Consistent marginals for the spin-½ Heisenberg two-leg ladder with ring exchange

Each cell n ∈ ℤ has spins aₙ and bₙ of length ½ (ħ = 1), and

H = Σₙ [aₙ·aₙ₊₁ + bₙ·bₙ₊₁ + 2 aₙ·bₙ + 0.2 R(aₙ, bₙ, bₙ₊₁, aₙ₊₁)],

where R is the cyclic permutation of four spins plus its inverse. Bound the ground-state energy per cell, e, by requiring a cluster's density matrix to look translation invariant.

Gaps and percentages come from the printed, rounded numbers, unless stated otherwise.

On the consecutive sites a₁, b₁, a₂, b₂, a₃ (written a₁…a₃), sharing each term equally among its copies gives

K = (1/2) (a₁·a₂ + a₂·a₃) + b₁·b₂ + a₁·b₁ + a₂·b₂ + (1/5) R(a₁, b₁, b₂, a₂),

whose translates add up to H. The sectors of K begin at −1.6494 for total spin ½ (5 multiplets), −1.247 for 3/2 (4) and 1.4 for 5/2 (1). So e ≥ −1.650 (bounds are verified and rounded outwards). Averaged over translations, the true state has the same reduced density matrix (marginal) on a₁b₁a₂ and a₂b₂a₃, and minimizing ⟨K⟩ under that condition raises the bound to −1.541. To see what matters, each row below requires one more operator to have the same mean on all its copies in the cluster. Each was picked for its gain and simplicity, from up to 13 tried at that step.

operator | copies' means in the previous optimal density matrix | e ≥ | part of the full gain so far | lost if only this row is dropped (from unrounded values)
aₙ·aₙ₊₁ | −0.14, −0.64 | −1.550 | 92% | 87%
bₙ·aₙ₊₁ | 0.242, 0.230 | −1.544 | 97% | 6%
aₙ·bₙ | −0.516, −0.473 | −1.541 | 100% | 3%

The multipliers of these conditions add terms that cancel between translates. Rounded, they give the certificate

K′ = 0.95 a₁·a₂ + 0.05 a₂·a₃ + b₁·b₂ + 0.85 a₁·b₁ + 1.15 a₂·b₂ + 0.2 R(a₁, b₁, b₂, a₂) + 1.2 b₁·a₂ − 1.2 b₂·a₃.

The sectors of K′ begin at −1.5424 for total spin ½, −1.338 for 3/2 and 1.4 for 5/2. So e ≥ −1.543. The last row's −1.541 uses the multipliers before rounding, in a separate certificate.

On b₁…a₄, equal shares give −1.623, and equal marginals on b₁…a₃ and b₂…a₄ give −1.515.

operator | copies' means in the previous optimal density matrix | e ≥ | part of the full gain so far | lost if only this row is dropped (from unrounded values)
aₙ·aₙ₊₁ | −0.19, −0.46 | −1.594 | 27% | 69%
bₙ·bₙ₊₁ | −0.56, −0.16 | −1.518 | 97% | 69%
bₙ·aₙ₊₁ | 0.230, 0.234, 0.230 | −1.515 | 100% | 2%

Rounded, the multipliers of these conditions give

K″ = a₂·a₃ + b₂·b₃ + a₂·b₂ + a₃·b₃ + 0.2 R(a₂, b₂, b₃, a₃) − 0.5 b₁·a₂ + b₂·a₃ − 0.5 b₃·a₄.

The sectors of K″ begin at −1.388 for total spin 0, −1.521 for 1, −1.290 for 2 and 1.4 for 3. So e ≥ −1.521. The last row's −1.515 uses the multipliers before rounding, in a separate certificate.

Matrix-product states of bond dimension χ give e ≤ −1.398 (χ = 2), −1.452 (χ = 4), −1.469 (χ = 8) and −1.472 (χ = 16 to 32). The best product state found has −1.000, so the correlation energy is about 0.472. The table's three lower bounds impose no condition, equal means for the terms of H, and equal marginals. The gap from the third to −1.472 is given relative to the correlation energy.

best cluster tried of each length | states | no condition | terms of H | marginals | gap | time
a₁…a₃ | 32 | −1.650 | −1.548 | −1.541 | 15% | 0.04 s
b₁…a₄ | 64 | −1.623 | −1.518 | −1.515 | 9.1% | 0.04 s
a₁…a₄ | 128 | −1.577 | −1.514 | −1.510 | 8.1% | 0.08 s
a₁…b₄ | 256 | −1.554 | −1.510 | −1.510 | 8.1% | 0.1 s
a₁…a₅ | 512 | −1.545 | −1.498 | −1.494 | 4.7% | 0.2 s
b₁…a₆ | 1024 | −1.541 | −1.491 | −1.486 | 3.0% | 0.6 s
a₁…a₆ | 2048 | −1.529 | −1.488 | −1.486 | 3.0% | 5 s

Hence −1.486 ≤ e ≤ −1.472. The lower bound comes from the marginals on a₁…a₆, by a separate certificate that is not printed. On a₁…a₆, operators outside H close 13% of the gap left at −1.488.

uncertified mean | optimum on 5 spins | on 11 | trial state
aₙ·aₙ₊₁ | −0.378 | −0.290 | −0.272
bₙ·bₙ₊₁ | −0.386 | −0.290 | −0.272
aₙ·bₙ | −0.482 | −0.529 | −0.553
R(aₙ, bₙ, bₙ₊₁, aₙ₊₁) | 0.939 | 0.761 | 0.897
bₙ·aₙ₊₁ | 0.244 | 0.216 | 0.204

The optimum has entropy 1.01 bits on a₁…a₃ but 1.54 on a₁b₁a₂, a drop that no translation-invariant state can have. On a₁…a₆ the drop is 0.65 bits.

With coefficient g on O = R(aₙ, bₙ, bₙ₊₁, aₙ₊₁), equal marginals within a₁…a₅ and freshly optimized trial states with χ ≤ 16 give:

g | e ≥ | e ≤ | product state | gap | ⟨O⟩ at the optimum | in the trial state
0.1 | −1.5960 | −1.5864 | −1.0000 | 1.6% | 1.202 | 1.273
0.2 | −1.494 | −1.472 | −1.000 | 4.7% | 0.735 | 0.904
0.3 | −1.475 | −1.436 | −1.000 | 8.9% | −0.355 | −0.136
0.4 | −1.544 | −1.482 | −1.000 | 13% | −0.920 | −0.737
0.6 | −1.775 | −1.703 | −1.000 | 10% | −1.361 | −1.358